Relaxation of a shock in a biased exclusion process with up to 2 particles a site

A particle hops from a site with a to a neighbour with b at rate u(a)v(b) times 3/4 to the right and 1/4 to the left, where u(1…2) = 3, 2 and v(0…1) = 4, 3. Detailed balance makes minus the generator similar to a symmetric H = Σhᵢ on the infinite chain. Bound Δ, the infimum of its positive spectrum over finite changes to the empty chain, the full chain and the kink that is empty on the left and full on the right.

All bounds are rounded outwards (lower ones down, upper ones up). The percentage width comes from the printed bounds, as does the percentage after “more than”, which is rounded up.

By occupations, minus the generator has these nonzero blocks on one bond:
01 10: [[3,−3], [−9,9]], eigenvalues 0, 12
02 11 20: [[8,−8,0], [−27,36,−9], [0,−24,24]]/4, characteristic polynomial x(x² − 17x + 57), eigenvalues 0, (17 − √61)/2, (17 + √61)/2
12 21: [[3,−3], [−9,9]]/2, eigenvalues 0, 6
The largest eigenvalue of any block is at most 25/2. The slowest blocks on two bonds are
002 011 020 101 110 200: [[8,−8,0,0,0,0], [−27,48,−9,−12,0,0], [0,−24,32,0,−8,0], [0,−36,0,48,−12,0], [0,0,−27,−36,72,−9], [0,0,0,0,−24,24]]/4, eigenvalues 0, 3.44, 5.87, 9.63, 15.6, …
012 021 102 111 120 201 210: [[18,−6,−12,0,0,0,0], [−18,26,0,−8,0,0,0], [−36,0,44,−8,0,0,0], [0,−27,−27,72,−9,−9,0], [0,0,0,−24,30,0,−6], [0,0,0,−24,0,36,−12], [0,0,0,0,−18,−36,54]]/4, eigenvalues 0, 3.43, 6.92, 7.82, 12.4, …
022 112 121 202 211 220: [[8,−8,0,0,0,0], [−27,42,−6,−9,0,0], [0,−18,24,0,−6,0], [0,−24,0,32,−8,0], [0,0,−18,−27,54,−9], [0,0,0,0,−24,24]]/4, eigenvalues 0, 2.92, 5.47, 6.91, 13.1, …
122 212 221: [[3,−3,0], [−9,12,−3], [0,−9,9]]/2, characteristic polynomial x(4x² − 48x + 117), eigenvalues 0, (12 − 3√3)/2, (12 + 3√3)/2

Upper bounds. A lone particle or hole has the band w(1 − (√3/2)cos k), with w = 12 or 6, so Δ ≤ 0.803848. A kink's sector has exactly one zero mode, so by min–max the second level of any truncation is at least Δ. The configurations …0022…, …001122…, …0010122…, …002022…, …0012122… give [[8,−8,0,0,0], [−27,54,−12,−9,−6], [0,−36,66,0,0], [0,−24,0,40,0], [0,−18,0,0,42]]/4, whose lowest level is about 0.529 and whose second is at most 6.99. A droplet, a few particles in the empty chain or holes in the full one, has no zero mode, so its first level counts. It is taken up to translation, at k = 0. Keeping more and more configurations:
sector of | configurations kept | Δ ≤ | seconds, including any abandoned larger truncations
…0022… | 5, 19, 147 | 6.99, 3.12, 1.52 | 0.7
…00122… | 6, 22, 164 | 5.74, 3.11, 1.56 | 0.8
…00200… | 3, 5, 9, 15, 31 | 3.56, 2.90, 2.69, 2.66, 2.66 | 0.06
…002100… | 8, 19, 53, 134, 526 | 4.77, 3.74, 3.49, 3.46, 3.46 | 0.8
…22022… | 3, 5, 9, 15, 31 | 2.45, 1.93, 1.70, 1.63, 1.61 | 0.02
…220122… | 8, 19, 53, 134, 526 | 3.39, 2.69, 2.42, 2.36, 2.34 | 0.8

Lower bounds. Let εₘ be the least nonzero level of m consecutive terms with open ends. Terms more than 1 apart commute, so their products are ≥ 0, and ‖h‖ ≤ 25/2. Squaring the block and adding its translates, as Knabe did, then gives Δ ≥ (mεₘ − 25/2)/(m − 1), which no length below makes positive. More flexibly, a semidefinite program makes Σᵢⱼhᵢhⱼ/(m − |i − j|) − γΣhᵢ/m + Y⊗1 − 1⊗Y ≥ 0 on the block, where Y acts on the excited states of m − 1 terms, within each class of strings that they connect. Over all translates Y cancels and only distant products are missing, so H² ≥ γH and Δ ≥ γ.
m | largest matrix | εₘ ≥ | particles in it | unknowns in Y | γ | seconds
2 | 7 | 2.919 | 4 | 5 | 0.764 | 0.02
3 | 19 | 2.121 | 6 | 57 | 0.803847 | 0.04
4 | 51 | 1.693 | 8 | – | not run | 0.01
5 | 141 | 1.441 | 10 | – | not run | 0.03
6 | 393 | 1.282 | 12 | – | not run | 0.3

What mattered at m = 3. Each version of that inequality is limited by a worst block state (uncertified), whose products at distance 0, 1, … add up to about the best γ, in units of its energy. With Y = 0 it has 18, 45, 37% of its energy on successive terms, whereas Y forces equal shares.
version | % of its energy in the leading parts of h, by particles n on the bond | products by distance | γ
Y = 0 | n = 2: 52, n = 1: 48 | 8.526, −8.306, 0.0004 | 0.220
no products beyond distance 1 | n = 3: 100 | 6.000, −5.196 | 0.803847
full | n = 3: 100 | 6.000, −5.196, ≈0 | 0.803847

So 0.803847 ≤ Δ ≤ 0.803848, a width of under 0.001% of the upper bound. No kink or droplet has a positive level more than 0.00013% below the lower of the lone particle's and hole's bands.